Counting the levels of a Cornell potential with a softened coupling for bottomonium

In the continuum in three dimensions, H = −0.2∇² + V(r), in GeV and GeV⁻¹, for two quarks of mass 5, with V(r) = −0.6(1 − e^(−4r))/r + 0.16r. For E = 1, 0.8 and 0.5, limit the number N(ℓ) of levels below E with angular momentum ℓ, and the total Σ(2ℓ + 1)N(ℓ).

Limits and their constants are rounded outwards to the digits shown (lower ones down, upper ones up), before being turned into whole counts. The tables' limits and the percentages come from the printed numbers.

In t = ln r, N(ℓ) counts the levels of −d²/dt² − q below −λ², where λ = ℓ + ½ and q = r²(E − V)/0.2. At E = 1, q = r(3 + 5r − 0.8r² − 3e^(−4r)), which peaks at r ≈ 4.4 and vanishes at 6.80. As q ≤ 41.87 ≤ 6.5², only ℓ ≤ 5 can count (Hardy). Each nodal interval needs its own share of ∫q₊^p dt, where q₊ = max(q, 0) (Bargmann for p = 1, otherwise Glaser–Martin–Grosse–Thirring):
∫q₊ dt ≈ 51.401, times 1/2, gives N ≤ 25.71/λ
∫q₊² dt ≈ 1431.1, times 3/16, gives N ≤ 268.4/λ³
∫q₊⁴ dt ≈ 1716500, times 945/8192, gives N ≤ 198100/λ⁷
∫√q₊ dt ≈ 12.379, times 2/π, gives N ≤ 7.89, as V is monotonic (Calogero–Cohn)
Solvable wells in t, with y ∝ r^b, give both limits. Morse's c + A(2y − y²) has ⌈(√A − √(λ² − c))/|b| − ½⌉ levels. A negative count means none. Interval arithmetic proves:
(a) Aimed at ℓ = 4, y = (r/4.4)² allows q ≥ −0.18 + 42(2y − y²), so N ≥ ⌈2.740 − √(λ² + 0.18)/2⌉.
(b) Aimed at ℓ = 0, y = (r/4.6)² allows q ≥ 41(2y − y²), so N ≥ ⌈2.701 − λ/2⌉.
(c) Aimed at ℓ = 0, y = (r/4.4)^(3/2) allows q ≤ 42(2y − y²), so N ≤ ⌈3.821 − 2λ/3⌉.
The table has the three integral limits that depend on λ, which are to be rounded down, and the lettered ones, which are to be rounded up. Then come the range that all the limits prove, Calogero and Cohn's included, and the true N from a validated node count.
ℓ | p=1 | p=2 | p=4 | (a) | (b) | (c) | proved | N
0 | 51.5 | 2150 | 25400000 | 2.41 | 2.45 | 3.49 | 3–4 | 4
1 | 17.2 | 79.6 | 11600 | 1.96 | 1.95 | 2.83 | 2–3 | 3
2 | 10.3 | 17.2 | 325 | 1.47 | 1.45 | 2.16 | 2–3 | 2
3 | 7.35 | 6.27 | 30.8 | 0.97 | 0.95 | 1.49 | 1–2 | 2
4 | 5.72 | 2.95 | 5.31 | 0.48 | 0.45 | 0.83 | 1 | 1
5 | 4.68 | 1.62 | 1.31 | −0.02 | −0.05 | 0.16 | 0–1 | 1
The total, 57, is bracketed by 3 + 6 + 10 + 7 + 9 = 35 and 4 + 9 + 15 + 14 + 9 + 11 = 62. For ℓ ≤ 5, Bargmann alone allows 290, and all the integrals 134. Numerically, as λ rises from ½, N drops at λ ≈ 0.79, 2.40, 4.02 and 5.65. These have Σλ ≈ 12.86 and Σλ³ ≈ 259.6, which are 50% and 97% of their Lieb–Thirring limits, 25.71 and 268.4.

At E = 0.8, q = r(3 + 4r − 0.8r² − 3e^(−4r)), which peaks at r ≈ 3.7 and vanishes at 5.66. As q ≤ 25.35 ≤ 5.5², only ℓ ≤ 4 can count. The integrals are about 31.949, 538.43, 236190 and 9.8439, so N ≤ 15.98/λ, 101.0/λ³, 27250/λ⁷ and 6.27.
(a) Aimed at ℓ = 3, y = (r/3.5)^(3/2) allows q ≥ −10.13 + 35(2y − y²), so N ≥ ⌈3.444 − 2√(λ² + 10.13)/3⌉.
(b) Aimed at ℓ = 0, y = (r/3.8)² allows q ≥ 25(2y − y²), so N ≥ ⌈2.000 − λ/2⌉.
(c) Aimed at ℓ = 0, y = (r/3.7)^(3/2) allows q ≤ 26(2y − y²), so N ≤ ⌈2.900 − 2λ/3⌉.
ℓ | p=1 | p=2 | p=4 | (a) | (b) | (c) | proved | N
0 | 31.96 | 808 | 3490000 | 1.29 | 1.75 | 2.57 | 2–3 | 3
1 | 10.7 | 29.93 | 1600 | 1.09 | 1.25 | 1.90 | 2 | 2
2 | 6.40 | 6.47 | 44.7 | 0.74 | 0.75 | 1.24 | 1–2 | 2
3 | 4.57 | 2.36 | 4.24 | 0.29 | 0.25 | 0.57 | 1 | 1
4 | 3.56 | 1.11 | 0.73 | −0.24 | −0.25 | −0.10 | 0 | 0
The total, 26, is bracketed by 2 + 6 + 5 + 7 = 20 and 3 + 6 + 10 + 7 = 26.

At E = 0.5, q = r(3 + 2.5r − 0.8r² − 3e^(−4r)), which peaks at r ≈ 2.6 and vanishes at 4.05. As q ≤ 10.65 ≤ 3.5², only ℓ ≤ 2 can count. The integrals are about 14.1884, 101.17, 7829.6 and 6.6444, so N ≤ 7.095/λ, 18.97/λ³, 903.2/λ⁷ and 4.23.
(a) Aimed at ℓ = 0, y = (r/2.3)^(3/2) allows q ≥ −0.22 + 9.8(2y − y²), so N ≥ ⌈1.586 − 2√(λ² + 0.22)/3⌉.
(b) Aimed at ℓ = 0, y = (r/2.6)^(3/2) allows q ≤ 0.07 + 11(2y − y²), so N ≤ ⌈1.712 − 2√(λ² − 0.07)/3⌉.
ℓ | p=1 | p=2 | p=4 | (a) | (b) | proved | N
0 | 14.2 | 152 | 116000 | 1.12 | 1.43 | 2 | 2
1 | 4.73 | 5.63 | 52.9 | 0.53 | 0.73 | 1 | 1
2 | 2.84 | 1.22 | 1.48 | −0.11 | 0.06 | 0–1 | 1
The total, 10, is bracketed by 2 + 3 = 5 and 2 + 3 + 5 = 10.